The spectral gap from a supersymmetric partner

(a) On the line let W = 3x³ − x|x| − x/2 and H₋ = −d²/dx² + W² − W′. Its gap Δ is the slowest relaxation rate of the diffusion dX = −2W(X)dt + √2·dB. Bound Δ.
(b) As in (a), with W = 3x³ − (3/2)x|x| − x/2.
(c) As in (a), with W = 3x³ − 2x|x| − x/2.

Bounds are rounded outwards (lower ones down, upper ones up). Percentages come from the rounded numbers as printed.

(a) With Q = d/dx + W, H₋ = Q†Q annihilates the normalizable exp(−∫W). QQ† has the same spectrum without that zero, so Δ is the lowest level of H = QQ† = −d²/dx² + V, with V = W² + W′. V and its ground state are even, so only x > 0 is written. For x > 0, V = 9x⁶ − 6x⁵ − 2x⁴ + x³ + 37x²/4 − 2x − 1/2.

The Bakry–Émery bound Δ ≥ inf 2W′ says nothing, as 2W′ = 18x² − 4x − 1 gets down to about −1.2.

For real w(x), integrating ‖ψ′ + wψ‖² by parts gives H = A†A + U, with A = d/dx + w and U = V + w′ − w² (w(0) = 0 leaves no boundary term). As A†A ≥ 0, Δ ≥ inf U, and a number lies under U if the difference can be written with no negative term.

With w = ax, U = 9x⁶ − 6x⁵ − 2x⁴ + x³ + (37/4 − a²)x² − 2x + a − 1/2, and inf U is largest near a = 2.57. For w = 5x/2,
  w′ = 5/2 and w² = 25x²/4
  U = 9x⁶ − 6x⁵ − 2x⁴ + x³ + 3x² − 2x + 2
  U − 13/8 = 9x⁶ − 6x⁵ − 2x⁴ + x³ + 3x² − 2x + 3/8 = (x − 1/2)²[(x − 1/2)²(9x² + 12x + 6) + 7x²/4 + x] + 3x⁴/4 + x³/4 ≥ 0
so Δ ≥ 13/8 = 1.625.

With w = bx³ + ax, U = (9 − b²)x⁶ − 6x⁵ − (2ab + 2)x⁴ + x³ + (−a² + 3b + 37/4)x² − 2x + a − 1/2, and inf U is largest near a = 2.60 and b = 0.723. For w = 7x³/10 + 13x/5,
  w′ = 21x²/10 + 13/5 and w² = 49x⁶/100 + 91x⁴/25 + 169x²/25
  U = 851x⁶/100 − 6x⁵ − 141x⁴/25 + x³ + 459x²/100 − 2x + 21/10
  U − 28/15 = (x − 4/5)²[(x − 1/4)²(851x²/100 + 45x/4 + 35/6) + 621x³/1000 + 12601x²/38400] + 9869x⁴/320000 + 14603x³/300000 ≥ 0
so Δ ≥ 28/15 > 1.866.

No orthogonality is needed for an upper bound on the partner. The state ψ = e^(−a²x²/2) has ⟨xⁿ⁺²⟩/⟨xⁿ⟩ = (n + 1)/(2a²) and ⟨x⟩ = 1/(√π·a), and kinetic energy a²/2. So ⟨H⟩ = a²/2 + 135/(8a⁶) − 12/(√π·a⁵) − 3/(2a⁴) + 1/(√π·a³) + 37/(8a²) − 2/(√π·a) − 1/2, which has a minimum near a = 1.79, and a = 7/4 gives Δ ≤ 49/32 + 69120/117649 − 12288/(16807√π) − 384/2401 + 64/(343√π) + 74/49 − 8/(7√π) − 1/2 < 2.018.

So 1.866 ≤ Δ ≤ 2.018, a gap of 7.7% of Δ itself. Numerically (uncertified) Δ ≈ 1.9734. On the same scale the lower bounds 1.625 and 1.866 miss it by 18% and 5.4%, and the upper by 2.3%.

(b) For x > 0, V = 9x⁶ − 9x⁵ − 3x⁴/4 + 3x³/2 + 37x²/4 − 3x − 1/2.

The Bakry–Émery bound Δ ≥ inf 2W′ says nothing, as 2W′ = 18x² − 6x − 1 gets down to about −1.5.

With w = ax, U = 9x⁶ − 9x⁵ − 3x⁴/4 + 3x³/2 + (37/4 − a²)x² − 3x + a − 1/2, and inf U is largest near a = 2.39. For w = 5x/2,
  w′ = 5/2 and w² = 25x²/4
  U = 9x⁶ − 9x⁵ − 3x⁴/4 + 3x³/2 + 3x² − 3x + 2
  U − 61/50 = (x − 1/2)²[(x − 1/2)²(9x² + 9x + 15/4) + 9/64] + (75/64)(x − 33/50)² ≥ 0
so Δ ≥ 61/50 = 1.22.

With w = bx² + ax, U = 9x⁶ − 9x⁵ − (b² + 3/4)x⁴ + (3/2 − 2ab)x³ + (37/4 − a²)x² + (2b − 3)x + a − 1/2, and inf U is largest near a = 2.15 and b = 0.665. For w = 13x²/20 + 43x/20,
  w′ = 13x/10 + 43/20 and w² = 169x⁴/400 + 559x³/200 + 1849x²/400
  U = 9x⁶ − 9x⁵ − 469x⁴/400 − 259x³/200 + 1851x²/400 − 17x/10 + 33/20
  U − 22/15 = (x − 1/5)²[(x − 4/5)²(9x² + 9x + 379/400) + 4(x − 17/20)² + 4/625] + (1/4)(x − 2/5)² + 21x/6250 + 151/46875 ≥ 0
so Δ ≥ 22/15 > 1.466.

The state ψ = e^(−a²x²/2) has ⟨xⁿ⁺²⟩/⟨xⁿ⟩ = (n + 1)/(2a²) and ⟨x⟩ = 1/(√π·a), and kinetic energy a²/2. So ⟨H⟩ = a²/2 + 135/(8a⁶) − 18/(√π·a⁵) − 9/(16a⁴) + 3/(2√π·a³) + 37/(8a²) − 3/(√π·a) − 1/2, which has a minimum near a = 1.72, and a = 5/3 gives Δ ≤ 25/18 + 19683/25000 − 4374/(3125√π) − 729/10000 + 81/(250√π) + 333/200 − 9/(5√π) − 1/2 < 1.646.

So 1.466 ≤ Δ ≤ 1.646, a gap of 11% of Δ itself. Numerically (uncertified) Δ ≈ 1.5971. On the same scale the lower bounds 1.220 and 1.466 miss it by 24% and 8.2%, and the upper by 3.1%.

(c) For x > 0, V = 9x⁶ − 12x⁵ + x⁴ + 2x³ + 37x²/4 − 4x − 1/2.

The Bakry–Émery bound Δ ≥ inf 2W′ says nothing, as 2W′ = 18x² − 8x − 1 gets down to about −1.9.

With w = ax, U = 9x⁶ − 12x⁵ + x⁴ + 2x³ + (37/4 − a²)x² − 4x + a − 1/2, and inf U is largest near a = 2.25. For w = 7x/3,
  w′ = 7/3 and w² = 49x²/9
  U = 9x⁶ − 12x⁵ + x⁴ + 2x³ + 137x²/36 − 4x + 11/6
  U − 5/6 = (x − 2/3)²[x(x − 1/2)²(9x + 9) + (17/8)(x − 1)² + 13x²/8] + (25/72)(x − 2/5)² ≥ 0
so Δ ≥ 5/6 > 0.833.

With w = bx² + ax, U = 9x⁶ − 12x⁵ + (1 − b²)x⁴ + (2 − 2ab)x³ + (37/4 − a²)x² + (2b − 4)x + a − 1/2, and inf U is largest near a = 1.92 and b = 0.698. For w = 3x²/4 + 15x/8,
  w′ = 3x/2 + 15/8 and w² = 9x⁴/16 + 45x³/16 + 225x²/64
  U = 9x⁶ − 12x⁵ + 7x⁴/16 − 13x³/16 + 367x²/64 − 5x/2 + 11/8
  U − 43/40 = (x − 1/4)²[x(x − 11/12)²(9x + 9) + (81/16)(x − 35/36)² + 19/1280] + 23x²/640 + 109x/2560 ≥ 0
so Δ ≥ 43/40 = 1.075.

The state ψ = e^(−a²x²/2) has ⟨xⁿ⁺²⟩/⟨xⁿ⟩ = (n + 1)/(2a²) and ⟨x⟩ = 1/(√π·a), and kinetic energy a²/2. So ⟨H⟩ = a²/2 + 135/(8a⁶) − 24/(√π·a⁵) + 3/(4a⁴) + 2/(√π·a³) + 37/(8a²) − 4/(√π·a) − 1/2, which has a minimum near a = 1.64, and a = 5/3 gives Δ ≤ 25/18 + 19683/25000 − 5832/(3125√π) + 243/2500 + 54/(125√π) + 333/200 − 12/(5√π) − 1/2 < 1.276.

So 1.075 ≤ Δ ≤ 1.276, a gap of 16% of Δ itself. Numerically (uncertified) Δ ≈ 1.2322. On the same scale the lower bounds 0.833 and 1.075 miss it by 32% and 13%, and the upper by 3.6%.